10 to 400 bosons with strings and a Gaussian force in two dimensions

N identical bosons move in the two-dimensional continuum at zero total momentum, with H = Σpᵢ²/2m + Σv(rᵢⱼ) and
v(r) = r + 12 exp(−r²).
Units are ħ = m = 1. Bound ε, the ground-state energy divided by the number of pairs N(N − 1)/2, for N = 10, 16, 80 and 400.

Bounds are rounded outwards (lower ones down, upper ones up), as are the terms that add up to them. Percentages come from the printed numbers.

H is the sum over pairs of h = ap² + v with a = 2/N, so ε is at least h's lowest level (Hall–Post). Averaging over triples or quadruples instead needs the ground state of three or four bosons with ħ²/m = 3a/2 or 2a, which Temple's inequality can enclose. A real state also has a structure factor S(q) = 1 + (N − 1)⟨exp(iq·r)⟩ ≥ 0, which the pair problem ignores. Any φ with a positive Fourier transform makes use of it: Σφ(rᵢⱼ) ≥ −Nφ(0)/2, so ε is at least the lowest level of h − φ, less φ(0)/(N − 1). For φ = Σc exp(−(r/b)²) the condition is Σcb² exp(−b²q²/4) > 0, which is checked for all q. Where S is negative, φ is fitted with up to two, four and six Gaussians, and a fit is shown only if it closes a further 1% of the gap. From above, a Gaussian in which each component of r has variance s gives ε ≤ a/2s + √(π/2) √s + 12/(1 + 2s), and a Hartree state puts every particle in one round orbital of freer shape.

N = 10. At a = 0.2, ε ≥ 2.74. Three bosons could give at most 8.54/3, but no gain was certified. Four bosons could give at most 18.01/6, but no gain was certified. The lowest level of h has S(1.71) ≈ −1.63, which no real state can have. With φ = 13.48 exp(−(r/1.4)²) − 13.09 exp(−(r/2)²) + 4.1 exp(−(r/2.8)²) − 0.38 exp(−(r/4)²), ε ≥ 3.31 − 4.11/9 ≥ 2.85 (0.4 s). With five Gaussians, ε ≥ 3.36 − 3.91/9 ≥ 2.92 (0.5 s). At s = 3.89, ε ≤ 0.03 + 3.84 = 3.87, and the Hartree state gives 3.79.

N = 16. At a = 0.125, ε ≥ 2.64. Three bosons could give at most 8.18/3, but no gain was certified. Four bosons could give at most 17.31/6, but no gain was certified. The lowest level of h has S(1.76) ≈ −3.68, which no real state can have. With φ = 14.13 exp(−(r/1.1)²) − 6.67 exp(−(r/1.6)²), ε ≥ 3.24 − 7.46/15 ≥ 2.74 (0.1 s). With φ = 22.09 exp(−(r/1.4)²) − 19.2 exp(−(r/1.9)²) + 3.78 exp(−(r/2.7)²) − 0.07 exp(−(r/3.9)²), ε ≥ 3.49 − 6.6/15 ≥ 3.05 (0.6 s). With five Gaussians, ε ≥ 3.50 − 5.83/15 ≥ 3.11 (0.8 s). At s = 3.87, ε ≤ 0.02 + 3.84 = 3.86, and the Hartree state gives 3.78.

N = 80. At a = 0.025, ε ≥ 2.41. Three bosons could give at most 7.38/3, but no gain was certified. Four bosons could give at most 15.84/6, but no gain was certified. The lowest level of h has S(1.86) ≈ −27.3, which no real state can have. With φ = 20.07 exp(−(r/1.1)²) − 10.79 exp(−(r/1.5)²), ε ≥ 3.20 − 9.28/79 ≥ 3.08 (0.4 s). With φ = 4.83 exp(−(r/0.98)²) + 14.31 exp(−(r/1.4)²) − 14 exp(−(r/2)²) + 3.03 exp(−(r/2.8)²), ε ≥ 3.47 − 8.17/79 ≥ 3.36 (1.7 s). With six Gaussians, ε ≥ 3.52 − 8.68/79 ≥ 3.41 (2.1 s). At s = 3.84, ε ≤ 0.01 + 3.84 = 3.85, and the Hartree state gives 3.76.

N = 400. At a = 0.005, ε ≥ 2.30. The lowest level of h has S(1.91) ≈ −152, which no real state can have. With φ = 16.79 exp(−r²) − 7.46 exp(−(r/1.5)²), ε ≥ 3.01 − 9.33/399 ≥ 2.98 (1.3 s). With φ = 15.91 exp(−(r/1.2)²) − 7.16 exp(−(r/1.8)²) − 1.77 exp(−(r/2.5)²) + 0.96 exp(−(r/3.6)²), ε ≥ 3.39 − 7.94/399 ≥ 3.37 (3.3 s). With six Gaussians, ε ≥ 3.46 − 8.74/399 ≥ 3.43 (2.8 s). At s = 3.83, ε ≤ 0.01 + 3.84 = 3.85, and the Hartree state gives 3.75.

Summary. The Hall–Post gap runs up to the Hartree bound, so it includes that state's own error. It is relative to the Hartree state's height above min v ≈ 2.22, and the next column gives the share of it that this step closes.
N | Hall–Post gap | φ | energy per particle
10 | 67% | 17% | [13.14, 17.06]
16 | 73% | 41% | [23.32, 28.35]
80 | 88% | 74% | [134.6, 148.6]
400 | 95% | 78% | [684.2, 748.2]